Delsarte–Yudin bounds for 21 pure states on ℂP³ with the Coulomb repulsion 1/r

N = 21 pure states of a system with 4 levels act as classical particles. Unit vectors x and y have the distance r = √(1 − |⟨x,y⟩|²). The energy E sums 1/r over all 210 pairs, and E₀ is its minimum.

Bounds are rounded outwards (lower ones down, upper ones up). Gaps come from the printed bounds.

With t = |⟨x,y⟩|², a pair has f(t) = 1/(1 − t)^(1/2). The zonal polynomials of ℂP³ are P₁ = (4t − 1)/3, P₂ = (15t² − 10t + 1)/6, P₃ = (56t³ − 63t² + 18t − 1)/10, P₄ = (210t⁴ − 336t³ + 168t² − 28t + 1)/15, … By the addition theorem, each structure factor S_k = 1 + (2/21) Σ_pairs P_k(t) is a sum of squares. For h = Σ c_k P_k,
E = 220.5 c₀ − 10.5 h(1) + Σ_pairs (f − h) + 10.5 Σ_(k≥1) c_k S_k,
so E₀ ≥ 220.5 c₀ − 10.5 h(1) if h ≤ f and c₁, c₂, … ≥ 0.

Where should h touch f? The uniform moments are ⟨t^j⟩ = 1/4, 1/10, 1/20, … If S₁ to S_m vanished, a particle's 20 partners would have Σ t^j = 21⟨t^j⟩ − 1 = 17/4, 11/10, 1/20, … up to j = m. Rule m, the Gauss or Radau quadrature for these sums, puts w partners at each root t of a polynomial. As f's derivatives are nonnegative, its Hermite interpolant there is an h ≤ f. Each has c_k ≥ 0, and proves E₀ ≥ 10.5 Σ w f. The last column is the rule's own 1 + Σ w P_(m+1)(t), which no real configuration can make negative. All entries are calculated from the unrounded t and w.
m | polynomial | t (w) | f(t) | lower bound | S_(m+1)
1 | 80t − 17 | 0.213 (20) | 1.127 | 236.64 | −0.49
2 | t(85t − 22) | 0 (3.58), 0.259 (16.42) | 1.000, 1.162 | 237.854 | 1.3
At m = 3, 75t² + 70t − 19 has a root outside (0, 1). Rule 2 has S₄ = 1.4, S₅ = 0.48, S₆ = 1.3, S₇ = 0.96, S₈ = 0.94, and nothing negative up to k = 14, so by duality those degrees add nothing.

For an explicit h of degree 2, round the nodes to 0, 0.25, 0.25 (doubled where h is tangent). Calculated unrounded and shown to 5 decimals, f's divided differences are
order 0: 1, 1.1547, 1.1547
order 1: 0.6188, 0.7698
order 2: 0.60399
h = 1 + 0.6188t + 0.60399t(t − 0.25)
= 1 + 0.4678t + 0.60399t²
= 1.17735 + 0.65285 P₁ + 0.2416 P₂.
Here f − h = t(t − 0.25)² f⁽³⁾(ξ)/6 ≥ 0, h(1) = 2.0718 and E₀ ≥ 237.85.

The best of 1000 numerical descents has, numerically, 13 kinds of site, with t from 0.001 to 0.362. Its verified energy gives 237.854 ≤ E₀ ≤ 237.959. Random positions average 252.00, so the correlation energy (the amount that the upper bound saves) is 14.04. Relative to the correlation energy, the gap is 9.4% at degree 1 and 0.75% at 2.

Of the remaining gap of 0.105, Σ (f − h) supplies 77.3% (all shares are uncertified, and from unrounded values). Here the trial's pairs are assigned to the relaxed optimum's nearest shell in t:
r | partners, relaxed | partners, trial | share of gap
0.861 | 16.4 | 16 | 53.8%
1.000 | 3.58 | 4 | 23.5%
The S_k supply 22.7%. Forbidding P_k at degree 2 adds the last column to the relative gap. A 0 means zero within the solvers' tolerance.
k | c_k | relaxed S_k | trial S_k | share of gap | loss
1 | 0.657 | 0 | 4.1×10⁻⁵ | 0.3% | 198%
2 | 0.246 | 0 | 0.0090 | 22.4% | 8.6%

No slack term can exceed the gap, so a ground state has every r ≥ 0.6 (by interval bounds on the last f − h; the trial's least is 0.799) and S₁ ≤ 0.105/(10.5c₁) ≤ 0.016.